Is there a complete gap above band 1 of a rectangular lattice with plane group p2mm?

An atom in the infinite continuum has H = −∇² + V with

V = −cos y − cos x cos y − 0.8 cos 2y.

The coordinates are the phases bᵢ·r of the cell's reciprocal basis, so ∇² = ∂x² + 0.75∂y², with energies in units of ħ²b₁²/2m. Reciprocal vectors G = (h, j) have integer entries, and |G|² = h² + 0.75j². Bound Δ = min E₂(k) − max E₁(k), over the whole Brillouin zone of the primitive cell.

Bounds are rounded outwards (lower ones down, upper ones up), and squared distances are rounded up. Percentages and bounds on Δ come from the printed numbers, unless marked “before rounding” or “by slope”.

Term by term, V ≥ v = −(1×1 + 1×1 + 0.8×1) = −2.8. Treated as separate oscillators (uncertified), the wells give Δ ≈ 1.4.

well at (in units of π) | per primitive cell | V | curvatures κ | quanta √(2κ) | lowest level
(0, 0) | 1 | −2.80 | 1.00, 3.90 | 1.41, 2.79 | −0.70
(1, 1) | 1 | −0.80 | 1.00, 2.40 | 1.41, 2.19 | 1.00

Symmetry and time reversal leave 1/4 of the zone, a quadrilateral with corners Γ = (0, 0), Y = (0, 1/2), X = (1/2, 0) and S = (1/2, 1/2), where |k|² ≤ 7/16. Plane waves up to a cutoff give upper bounds. On the rest H(k) ≥ d(G) = (|G| − |k|max)² − 2.8. If every d exceeds 0.3, subtracting Σ V|G⟩⟨G|V/(d − 0.3) over them (Schur) gives a lower matrix, whose levels below 0.3 are lower bounds at every k. Where a coarse search puts the edges, the two matrices give:

G² up to | waves | least d | E₁ at S | E₂ at X
3 | 11 | (√4 − 0.661)² − 2.8 ≈ −1.0 | ≤ −0.756, no lower bound | ≤ −0.046, no lower bound
6.75 | 23 | (√7 − 0.661)² − 2.8 ≈ 1.1 | [−1.097, −0.916] | [−0.274, −0.169]
13 | 51 | (√15.75 − 0.661)² − 2.8 ≈ 8.1 | [−0.95045, −0.94998] | [−0.18597, −0.18578]
27 | 95 | (√27.75 − 0.661)² − 2.8 ≈ 18.4 | [−0.950292, −0.950288] | [−0.185892, −0.185891]

With 95 waves, the symmetry points and corners show that Δ ≤ −0.185 + 0.951 = 0.766:

k | levels for V = 0 | E₁ | E₂
Γ | 0, 3/4 (×2) | [−0.998, −0.997] | [0.219, 0.220]
Y | 3/16 (×2) | [−0.996, −0.995] | [0.224, 0.225]
X | 1/4 (×2) | [−0.952, −0.951] | [−0.186, −0.185]
S | 7/16 (×4) | [−0.951, −0.950] | [−0.171, −0.170]

In between, use that H(k) − |k|² is affine in k. Cut the domain into six cells and freeze the lowest state of each centre. Its energy is at least E₁ and convex in k, so the corners prove E₁ ≤ −0.892:

corners | top Ritz value there
Γ, Y, (1/4, 1/4) | −0.946, −0.943, −0.955
Γ, (1/4, 0), (1/4, 1/4) | −0.973, −0.965, −0.948
(1/4, 0), X, (1/4, 1/4) | −0.963, −0.909, −0.946
(1/4, 1/4), Y, (1/4, 1/2) | −0.948, −0.970, −0.963
(1/4, 1/4), (1/4, 1/2), S | −0.946, −0.961, −0.907
(1/4, 1/4), X, S | −0.939, −0.894, −0.892

For E₂, cut the domain afresh, and in each cell add to the lower matrix a large multiple of the projector on the centre's lowest state. That has rank one, so the least eigenvalue μ is still at most E₂. For any point c, μ − |k − c|² is concave in k, so its least value at the corners bounds the whole cell. With rounded entries this gives E₂ ≥ −0.236:

corners | μ there | c | squared distance to c | least difference
Γ, Y, (1/4, 1/4) | 0.215, 0.219, −0.061 | (1/4, 1/4) | 0.110, 0.110, 0 | −0.061
Γ, (1/4, 0), (1/4, 1/4) | 0.201, −0.056, −0.050 | (0.25, 0.11) | 0.072, 0.010, 0.015 | −0.066
(1/4, 0), X, (1/4, 1/4) | −0.059, −0.222, −0.051 | X | 0.063, 0, 0.110 | −0.222
(1/4, 1/4), Y, (1/4, 1/2) | −0.049, 0.205, −0.041 | (0.25, 0.35) | 0.008, 0.080, 0.017 | −0.058
(1/4, 1/4), (1/4, 1/2), S | −0.052, −0.044, −0.207 | S | 0.110, 0.063, 0 | −0.207
(1/4, 1/4), X, S | −0.078, −0.196, −0.181 | (0.5, 0.23) | 0.063, 0.040, 0.055 | −0.236

Conversely, E₁ ≥ −0.9502918 at S and E₂ ≤ −0.1858911 at X, so Δ ≤ 0.7644007. The slack is the distance to that, as a share of its size. Now bisect the worst cell repeatedly, each half keeping its parent's bound if that is better. Here the corner values and distances aren't rounded. For comparison, the last column uses only that √(E + 2.8) has slope at most 1 in k, with at least as many cells.

cells | max E₁ ≤ | min E₂ ≥ | Δ ≥ | slack | time | Δ ≥, by slope
2 + 2 | −0.814 | −0.277 | 0.537 | 30% | 20 ms | −1.331
6 + 6 | −0.892 | −0.236 | 0.656 | 14% | 83 ms | −0.564
24 + 24 | −0.9432 | −0.1883 | 0.7549 | 1.2% | 0.4 s | 0.167
100 + 100 | −0.95001 | −0.18590 | 0.76411 | 0.038% | 1.6 s | 0.509
400 + 100 | −0.9502885 | −0.1858917 | 0.7643968 | 0.00051% | 3.1 s | 0.664

So 0.7643968 ≤ Δ ≤ 0.7644007, and the gap is complete. Before rounding, the cutoff's uncertainty in the two levels behind the upper bound makes up nearly all of this interval. Discarding the cells whose bounds rule them out puts the minimum within 0.0034 of X, up to symmetry. The oscillator estimate is about 1.8 times the gap.

The same proof at other depths gives:

V scaled by | max E₁ | min E₂ | Δ
0.25 | [0.194, 0.196] | [0.226, 0.228] | [0.030, 0.034]
0.5 | [−0.135, −0.131] | [0.150, 0.151] | [0.281, 0.286]
0.75 | [−0.523, −0.522] | [0.011, 0.012] | [0.533, 0.535]
1 | [−0.9502918, −0.9502885] | [−0.1858917, −0.1858911] | [0.7643968, 0.7644007]